Local energies for the quantum Fredrickson–Andersen model on the complete graph of five sites

The bonds ⟨ij⟩ are 1–2, 1–3, 1–4, 1–5, 2–3, 2–4, 2–5, 3–4, 3–5, 4–5. Each site is 0 or 1 (excited, at energy δ), and at least one is excited. A site flips with amplitude −g times its number of excited neighbours. Enclose the lowest eigenvalue E₀ for
  (a) g = 1; δ = 1
  (b) g = 1; δ = 2

Bounds are rounded outwards (lower ones down, upper ones up). Percentages come from the rounded numbers as printed.

(a) No off-diagonal element is positive, so by Perron–Frobenius some ground state is nonnegative and has every symmetry. Up to the site permutations (1 2 3 4 5) and (1 2), the amplitudes (with their weights) are ψ₁ on 10000 (5), ψ₂ on 11000 (10), ψ₃ on 11100 (10), ψ₄ on 11110 (5), ψ₅ on 11111 (1). The weight w counts the configurations that share an amplitude. H is symmetric for the squared norm Σ wψ², and ⟨H⟩ = Σ wψ(Hψ)/Σ wψ². On the amplitudes, H acts as
  (Hψ)₁ = ψ₁ − 4ψ₂
  (Hψ)₂ = −2ψ₁ + 2ψ₂ − 6ψ₃
  (Hψ)₃ = −6ψ₂ + 3ψ₃ − 6ψ₄
  (Hψ)₄ = −12ψ₃ + 4ψ₄ − 4ψ₅
  (Hψ)₅ = −20ψ₄ + 5ψ₅
The row sums are −3, −6, −9, −12, −15, so E₀ ≥ −15 (Gershgorin).

For any positive ψ, the lowest level is a weighted average of the entry-by-entry ratios Hψ/ψ, as the overlap of ψ with that nonnegative ground state shows. So the least ratio is a lower bound (Barta), while ⟨H⟩ is an upper bound. ψ = (1, 2, 3, 4, 5) gives Hψ = (−7, −16, −27, −40, −55), with ratios −7, −8, −9, −10, −11. The least gives E₀ ≥ −11, and ⟨H⟩ = (−35 − 320 − 810 − 800 − 275)/(5 + 40 + 90 + 80 + 25) = −28/3 ≤ −9.3333.

ψ = (2, 5, 9, 14, 20) gives Hψ = (−18, −48, −87, −132, −180), with ratios of about −9, −9.6, −9.67, −9.43, −9. The least gives E₀ ≥ −29/3 ≥ −9.6667, and ⟨H⟩ = (−180 − 2400 − 7830 − 9240 − 3600)/(20 + 250 + 810 + 980 + 400) = −775/82 ≤ −9.4512.

ψ = (9, 23, 41, 62, 86) gives Hψ = (−83, −218, −387, −588, −810), with ratios of about −9.22, −9.48, −9.44, −9.48, −9.42. The least gives E₀ ≥ −294/31 ≥ −9.4839, and ⟨H⟩ = (−3735 − 50140 − 158670 − 182280 − 69660)/(405 + 5290 + 16810 + 19220 + 7396) ≤ −9.4559.

Hence −9.4839 ≤ E₀ ≤ −9.4559, a gap of 0.27% of the trial energy's depth below the best unsymmetrized configuration (at 1). Numerically (uncertified) E₀ ≈ −9.4560, so the lower bound has over 99% of the slack.

(b) Now
  (Hψ)₁ = 2ψ₁ − 4ψ₂
  (Hψ)₂ = −2ψ₁ + 4ψ₂ − 6ψ₃
  (Hψ)₃ = −6ψ₂ + 6ψ₃ − 6ψ₄
  (Hψ)₄ = −12ψ₃ + 8ψ₄ − 4ψ₅
  (Hψ)₅ = −20ψ₄ + 10ψ₅
The row sums are −2, −4, −6, −8, −10, so E₀ ≥ −10.

ψ = (1, 2, 3, 4, 5) gives Hψ = (−6, −12, −18, −24, −30), and the ratios are all equal, so E₀ = −6.